Intermediate Hamiltonians for a spiked oscillator in two dimensions

In the continuum in two dimensions, H = −∇² + V(r) (ħ = 1, mass ½), with V(r) = r² + 1/r³. Bound the lowest level E with m = 0 and with |m| = 1, by splitting off a solvable harmonic Hamiltonian H₀ and projecting the rest on N functions. Errors, in brackets, are relative to the kinetic energy.

Bounds are rounded outwards (lower ones down, upper ones up). Errors come from the printed numbers.

Write H = H₀ + W with W > 0. By Cauchy–Schwarz, W ≥ Σ|i⟩(B⁻¹)ᵢⱼ⟨j| for any N functions, where Bᵢⱼ = ⟨i|1/W|j⟩. Bazley takes H₀'s lowest eigenstates, so the levels are bounded below by those of an N×N matrix, but capped at the first level of H₀ that is left out. Ritz's upper bound uses ⟨i|W|j⟩ in place of B⁻¹. Integrals and eigenvalues are enclosed in interval arithmetic, and errors are measured from the middle of a validated node count's interval. The tables give that matrix's lowest eigenvalue, the cap, and the resulting bounds.

For m = 0, 4.2111 < E < 4.2112, with a kinetic energy near 1.13, and the next level is between 8.4282 and 8.4283, with a kinetic energy near 3.18. The base potential r² leaves W = 1/r³. H₀'s levels begin 2, 6 and 10, and its first two reduced radial functions are √r e^(−r²/2) and (1 − r²)√r e^(−r²/2). In the first, ⟨1/W⟩ = 3√π/4 ≈ 1.32934, whose inverse 0.752253 replaces a ⟨W⟩ that diverges. For N = 2, with normalized functions, B ≈ [[1.32934, −1.99401], [−1.99401, 6.31437]] and B⁻¹ ≈ [[1.42928, 0.451351], [0.451351, 0.300901]].
N | matrix's lowest | cap | lower | Ritz | lower, next level
1 | 2.752 | 6 | 2.75 (129%) | infinite | 6.00 (76%)
2 | 3.360 | 10 | 3.36 (75%) | not tried | 6.37 (65%)
3 | 3.729 | 14 | 3.72 (43%) | not tried | 6.94 (47%)
4 | 3.926 | 18 | 3.92 (26%) | not tried | 7.48 (30%)
6 | 4.092 | 26 | 4.09 (11%) | not tried | 8.07 (11%)

Lowering the base to r² − 6 makes W more nearly constant, but lowers the caps. In its lowest state, ⟨1/W⟩ ≈ 0.11139436, whose inverse 8.97712 replaces a ⟨W⟩ that diverges. For N = 2, with normalized functions, B ≈ [[0.1113944, −0.03439726], [−0.03439726, 0.1334103]] and B⁻¹ ≈ [[9.75365, 2.51479], [2.51479, 8.14406]].
N | matrix's lowest | cap | lower | Ritz | lower, next level
1 | 4.977 | 0 | 0.00 (373%) | infinite | 0.00 (265%)
2 | 4.1645 | 4 | 4.00 (19%) | not tried | 4.00 (139%)
3 | 4.1626 | 8 | 4.162 (4.3%) | not tried | 8.00 (13%)
4 | 4.1751 | 12 | 4.175 (3.2%) | not tried | 8.351 (2.4%)
6 | 4.1922 | 20 | 4.192 (1.7%) | not tried | 8.385 (1.4%)
The cap sets the lower bound on E at N = 1 and 2.
The lowered base gives the better lower bound on E at N = 2, 3, 4 and 6.

For |m| = 1, 4.8652 < E < 4.8653, with a kinetic energy near 1.69, and the next level is between 9.0199 and 9.0200, with a kinetic energy near 3.69. With the base r², H₀'s levels begin 4, 8 and 12, and its first two reduced radial functions are r^(3/2) e^(−r²/2) and (1 − r²/2)r^(3/2) e^(−r²/2). In the first, ⟨1/W⟩ = 15√π/8 ≈ 3.32335, whose inverse 0.300901 replaces ⟨W⟩ = √π ≈ 1.77245. For N = 2, with normalized functions, B ≈ [[3.323351, −3.524946], [−3.524946, 9.554634]] and B⁻¹ ≈ [[0.494338, 0.182374], [0.182374, 0.171943]].
N | matrix's lowest | cap | lower | Ritz | lower, next level
1 | 4.301 | 8 | 4.30 (33%) | 5.78 (54%) | 8.00 (28%)
2 | 4.485 | 12 | 4.48 (23%) | 5.11 (14%) | 8.18 (23%)
3 | 4.597 | 16 | 4.59 (16%) | 5.01 (8.6%) | 8.36 (18%)
4 | 4.668 | 20 | 4.66 (12%) | 4.955 (5.3%) | 8.51 (14%)
6 | 4.747 | 28 | 4.74 (7.4%) | 4.913 (2.8%) | 8.71 (8.4%)

Lowering the base to r² − 6 makes W more nearly constant, but lowers the caps. In its lowest state, ⟨1/W⟩ ≈ 0.1457916, whose inverse 6.85911 replaces ⟨W⟩ = 6 + √π ≈ 7.77245. For N = 2, with normalized functions, B ≈ [[0.1457916, −0.01556760], [−0.01556760, 0.1474690]] and B⁻¹ ≈ [[6.93730, 0.732338], [0.732338, 6.85840]].
N | matrix's lowest | cap | lower | Ritz | lower, next level
1 | 4.85911 | 2 | 2.00 (170%) | 5.78 (54%) | 2.00 (190%)
2 | 4.80499 | 6 | 4.804 (3.6%) | 5.11 (14%) | 6.00 (82%)
3 | 4.8100 | 10 | 4.810 (3.3%) | 5.01 (8.6%) | 8.90 (3.3%)
4 | 4.8188 | 14 | 4.818 (2.8%) | 4.955 (5.3%) | 8.91 (3.0%)
6 | 4.8328 | 22 | 4.832 (2.0%) | 4.913 (2.8%) | 8.940 (2.2%)
The cap sets the lower bound on E at N = 1.
The lowered base gives the better lower bound on E at N = 2, 3, 4 and 6.